The monomer–dimer gas on a two-dimensional net with coordination 3, 4 and 6

The infinite net has sites A, B, C and D in each cell (r₁,r₂). The bonds are A–B, A–B(−1,0), A–C(−1,0), A–C(0,−1), A–D, A–D(0,−1), B–C, C–D and their translates, where a bare letter means cell 0. Dimers cover bonds, no two sharing a site, with activity z = 1/2. Bound the pressure p = lim (ln Z)/N per site.

Bounds are rounded outwards (lower ones down, upper ones up). Gaps and percentages come from the printed numbers.

By Heilmann–Lieb the matching polynomial's roots are real, with squares x ≤ 4(6 − 1) = 20. So p is the mean of g(x) = ½ ln(1 + (1/2)x), whose derivatives alternate in sign. By Godsil, ⟨xᵏ⟩ counts closed walks of length 2k on the tree of self-avoiding paths.

From A, the paths of 1, 2, … steps number 6, 14, 46, 128, 358, and the closed walks of 2, 4, … steps 6, 6² + 4×2 + 2×3 = 50, 6³ + 2×6×14 + 4×2² + 2×3² + 46 = 464, then 4580 and 47068.
From B or D, the paths of 1, 2, … steps number 3, 13, 34, 102, 292, and the closed walks of 2, 4, … steps 3, 3² + 2×5 + 3 = 22, 3³ + 2×3×13 + 2×5² + 3² + 34 = 198, then 1934 and 19774.
From C, the paths of 1, 2, … steps number 4, 14, 38, 112, 322, and the closed walks of 2, 4, … steps 4, 4² + 2×5 + 2×2 = 30, 4³ + 2×4×14 + 2×5² + 2×2² + 38 = 272, then 2668 and 27340.
With two rings of 3 bonds per cell, the mean first departs from that on the tree of all non-reversing paths at k = 3: 286 − 6×2/4 = 283.

For k = 0, 1, …, the moments mₖ = ⟨xᵏ⟩ begin 1, 4, 31, 283, 2779, 28489, 300643, 3239863. The means of (20 − x)xᵏ begin 16, 49, 337, 2881, 27091, 269137.

A Gauss, Radau or Lobatto rule replaces the spectrum by a few weighted nodes with the same moments up to order K, fixing none, one or both ends of x's range as nodes. The others are the roots of a polynomial that is orthogonal under the weight which vanishes at those ends. The rule integrates a Hermite interpolant of g, whose remainder has one sign, so rules with a node at 0 give lower bounds and the others upper bounds.
K = 1: Lobatto gives (4/5) g(0) + (1/5) g(20), so p ≥ 0.239.
   Gauss gives g(4), so p ≤ 0.550.
K = 2: Radau gives (15/31) g(0) + (16/31) g(31/4), so p ≥ 0.408.
   Radau gives (256/271) g(49/16) + (15/271) g(20) ≈ 0.4387 + 0.0664, so p ≤ 0.506.
K = 3: Lobatto gives 0.4438 g(0) + 0.5429 g(337/49) + 0.01330 g(20) ≈ 0 + 0.4046 + 0.0159, so p ≥ 0.420.
   Gauss, from the roots of 5x² − 53x + 57, gives 0.6591 g((53 − √1669)/10) + 0.3409 g((53 + √1669)/10) ≈ 0.1564 + 0.2964, so p ≤ 0.453.
K = 4: Radau, from the roots of 57x² − 781x + 2020, gives (663/2020) g(0) + 0.4247 g(3.460) + 0.2471 g(10.24) ≈ 0 + 0.213 + 0.224, so p ≥ 0.437.
   Radau, from the roots of 997x² − 9861x + 9200, gives 0.6256 g(1.043) + 0.37124 g(8.848) + 0.0031455 g(20) ≈ 0.131 + 0.314 + 0.004, so p ≤ 0.449.
K = 5: Lobatto, from the roots of 4600x² − 59427x + 138251, gives 0.3075 g(0) + 0.4166589 g(3.043316) + 0.27502762 g(9.8755966) + 0.00079567 g(20) ≈ 0 + 0.19268737 + 0.24495863 + 0.00095397, so p ≥ 0.4385.
   Gauss, from the roots of 221x³ − 3763x² + 15622x − 8378, gives 0.5109 g(0.6277) + 0.3079 g(5.584) + 0.18122 g(10.815) ≈ 0.06973 + 0.20520 + 0.16831, so p ≤ 0.4433.
K = 6: Radau, from the roots of 4189x³ − 83387x² + 461358x − 586202, gives 0.2393 g(0) + 0.36477 g(1.8075) + 0.25526 g(6.9356) + 0.14067 g(11.163) ≈ 0 + 0.11742 + 0.19105 + 0.13253, so p ≥ 0.4410.
   Radau, from the roots of 283431x³ − 4615073x² + 17948682x − 8798158, gives 0.49185 g(0.57111) + 0.30467 g(5.1427) + 0.203294 g(10.5691) + 0.0001818 g(20) ≈ 0.06177 + 0.19391 + 0.18684 + 0.00022, so p ≤ 0.4428.

Gaps are relative to the last row's midpoint, p ≈ 0.442, and some odd K are skipped.
K | p ≥ | p ≤ | gap/p
6 | 0.4410 | 0.4428 | 0.41%
7 | 0.44120 | 0.44192 | 0.16%
8 | 0.44154 | 0.44184 | 0.068%
10 | 0.441626 | 0.441675 | 0.011%
12 | 0.4416414 | 0.4416497 | 0.0019%
14 | 0.4416441 | 0.4416457 | 0.00036%
These rules and 14 exact moments took 0.7 s. The Mayer series begins 1 − 31/16 + 283/48 − 2779/128 ≈ −16.75, with growing terms. Over a range of z, K = 8 gives:
z | p ≥ | p ≤
1/8 | 0.178277 | 0.178278
1/4 | 0.290154 | 0.290175
1/2 | 0.44154 | 0.44184
1 | 0.6309 | 0.6331
2 | 0.8526 | 0.8622
5 | 1.181 | 1.218

The covered share of the sites is ρ = ⟨zx/(1 + zx)⟩. Its derivatives in x alternate too, and the rules without the top node are Padé approximants. These are the first few.
ρ ≤ 4z/(1 + 4z) ≤ 0.6667
ρ ≥ 16z/(4 + 31z) ≥ 0.4102
ρ ≤ (20z + 57z²)/(5 + 53z + 57z²) ≤ 0.5301
ρ ≥ (228z + 1357z²)/(57 + 781z + 2020z²) ≥ 0.4758
ρ ≤ (884z + 8201z² + 8378z³)/(221 + 3763z + 15622z² + 8378z³) ≤ 0.5017
K = 14 gives 0.494129 ≤ ρ ≤ 0.494147. The Bethe approximation, which ignores rings, gives p ≈ 0.4429, and that lies 0.28% of p above the upper bound.